Delsarte–Yudin and Cohn–Woo three-point bounds for 13 particles on the sphere S⁴ with the Riesz repulsion 1/r^(3/2)

N = 13 classical particles lie on the unit sphere in ℝ⁵, and r is the chord between two. The energy E sums 1/r^(3/2) over all 78 pairs, and E₀ is its minimum.

Bounds are rounded outwards (lower ones down, upper ones up). The percentages that pairs and triples leave or close come from the printed bounds.

With t = x·y = 1 − r²/2, a pair has f(t) = 1/(2 − 2t)^(3/4). The zonal polynomials of S⁴ are P₁ = t, P₂ = (5t² − 1)/4, P₃ = (7t³ − 3t)/4, P₄ = (21t⁴ − 14t² + 1)/8, … By the addition theorem, each structure factor S_k = 1 + (2/13) Σ_pairs P_k(t) is a sum of squares. For h = Σ c_k P_k,
E = 84.5 c₀ − 6.5 h(1) + Σ_pairs (f − h) + 6.5 Σ_(k≥1) c_k S_k,
so E₀ ≥ 84.5 c₀ − 6.5 h(1) if h ≤ f and c₁, c₂, … ≥ 0.

Where should h touch f? The uniform moments are ⟨t^j⟩ = 0, 1/5, 0, 3/35, … If S₁ to S_m vanished, a particle's 12 partners would have Σ t^j = 13⟨t^j⟩ − 1 = −1, 8/5, −1, 4/35, … up to j = m. Rule m, the Gauss or Radau quadrature for these sums, puts w partners at each root t of a polynomial. As f's derivatives are nonnegative, its Hermite interpolant there is an h ≤ f. Each has c_k ≥ 0, and proves E₀ ≥ 6.5 Σ w f. The last column is the rule's own 1 + Σ w P_(m+1)(t), which no real configuration can make negative. All entries are calculated from the unrounded t and w.
m | polynomial | t (w) | f(t) | lower bound | S_(m+1)
1 | 12t + 1 | −1/12 (12) | 0.5600 | 43.67 | −1.9
2 | (t + 1)(55t − 3) | −1 (1.57), 0.055 (10.43) | 0.3536, 0.6202 | 45.652 | −0.99
3 | 35t² + 20t − 3 | −0.695 (3.03), 0.123 (8.97) | 0.4003, 0.6563 | 46.147 | 1.6
At m = 4, the rule has a root outside (−1, 1). Rule 3 has S₅ = 2.1, S₆ = 0.24, S₇ = 0.56, S₈ = 1.3, S₉ = 1.2, and nothing negative up to k = 16, so by duality those degrees add nothing.

For an explicit h of degree 3, round the nodes to −0.7, −0.7, 0.1, 0.1 (doubled where h is tangent). Calculated unrounded and shown to 5 decimals, f's divided differences are
order 0: 0.39938, 0.39938, 0.6435, 0.6435
order 1: 0.1762, 0.30514, 0.53625
order 2: 0.16118, 0.28888
order 3: 0.15964
h = 0.39938 + 0.1762(t + 0.7) + 0.16118(t + 0.7)² + 0.15964(t + 0.7)²(t − 0.1)
= 0.59388 + 0.45772t + 0.3687t² + 0.15964t³
= 0.66762 + 0.52613 P₁ + 0.29496 P₂ + 0.09122 P₃.
Here f − h = (t + 0.7)²(t − 0.1)² f⁽⁴⁾(ξ)/24 ≥ 0, h(1) = 1.57993 and E₀ ≥ 46.14.

Could real particles follow rule 3? Call its shells A, B. The polynomials ℓ_a = Σ ℓ_ak P_k that are 1 on shell a and 0 on the others are 0.1508 − 1.2223 P₁, 0.8492 + 1.2223 P₁. Sums of their products would be uniform averages, so a pair in shell c, at t, would carry 13 Σ ℓ_ak ℓ_bk P_k(t)/n_k − ℓ_a(1)δ_bc − ℓ_b(1)δ_ac triangles with the other sides a and b, where n_k = 1, 5 counts harmonics. The table uses the unrounded t and ℓ.
ab on c | Gram determinant | count
AA on A | −1.119 | −0.26
AB on A | 0.138 | 2.292
BB on A | 0.466 | 6.676
AA on B | 0.138 | 0.775
AB on B | 0.466 | 2.257
BB on B | 0.958 | 5.711
The count is negative for AA on A. About one particle, each of its B partners would see others at azimuthal cosines −0.721 (×2.257), 0.11 (×5.711), so (from the unrounded values) their structure factors on S³ would start 0, 0, 0.32, 1.57, 2.13, 0.04.

For three distinct particles x, y, z let u = x·y, v = x·z, p = y·z − uv and q = (1 − u²)(1 − v²). The zonal polynomials of the azimuths about x become Q₀ = 1, Q₁ = p, Q₂ = (4p² − q)/3, Q₃ = 2p³ − pq, Q₄ = (16p⁴ − 12p²q + q²)/5, Q₅ = (16p⁵ − 16p³q + 3pq²)/3, … Averaged over triples, M_k[i, j] = 11⟨u^i v^j Q_k⟩ + ⟨u^(i+j) (1 − u²)^k⟩ is positive semidefinite, by the same addition theorem, and the Gram determinant requires q ≥ p². A semidefinite program adds this up to total degree D, and interval arithmetic verifies its bound.
D | moments | nearest shells t (w) with w > 0.06, uncertified | lower bound | seconds
6 | 22 | −1 (0.3), −0.65 (2.6), −0.04 (2.3), 0.16 (6.8) | 46.204 | 0.1
8 | 40 | −0.74 (2.5), −0.1 (2.5), 0.1 (4.9), 0.28 (2.1) | 46.2976 | 0.5
10 | 66 | −0.74 (2.4), −0.48 (0.2), −0.005 (5.5), 0.23 (3.6), 0.33 (0.3) | 46.3007 | 0.5
12 | 101 | −0.83 (0.6), −0.7 (2), −0.21 (0.2), 0.01 (5.7), 0.24 (3.5) | 46.3043 | 1.2
14 | 146 | …, −0.72 (2), −0.47 (0.1), −0.005 (5.6), 0.19 (1.9), 0.28 (1.9) | 46.3054 | 14
16 | 203 | …, −0.65 (0.6), −0.12 (0.1), −0.0003 (6), 0.17 (0.9), 0.28 (2.5) | 46.3064 | 28

The best of 1000 numerical descents has, numerically, 2 kinds of site (8 + 5). Its pairs lie at t = −0.809 (×5), −0.798 (×8), −0.376 (×4), 0 (×40), 0.175 (×8), 0.309 (×5), 0.312 (×8), where f = 0.3812, 0.3829, 0.4679, 0.5946, 0.6868, 0.7846, 0.7869 (at the unrounded t). Its verified energy gives 46.3064 ≤ E₀ ≤ 46.3374. Random positions average 58.83, so the correlation energy (the amount that the upper bound saves) is 12.49. Pairs alone leave 1.5% of the correlation energy. Triples close 29.9% of that at D = 6, 79.1% at D = 8, 80.7% at D = 10, 82.6% at D = 12, 83.2% at D = 14 and 83.7% at D = 16, leaving 0.25%.

At D = 8 the gain over pairs (uncertified) falls to 79% without M₀, 33% without M₁ and 67% without M₂. It stays above 95% without any one of q ≥ p², M₃ and M₄. At D = 16, S₁ to S₅ are 0, 0.0010, 0.033, 1.8, 1.6 in the relaxed optimum (where 0 means under 10⁻⁴) and 0, 0.0075, 0, 2.0, 1.4 in the trial. On the trial, the certificate's slack comes from M₃ (37%), M₂ (29%), M₄ (16%), M₁ (7%), penalized triangles (6%) and smaller terms (5%). No pair's slack can exceed the gap, so interval bounds on it show that a ground state has every r in [0.39, 0.52] or [0.77, 2].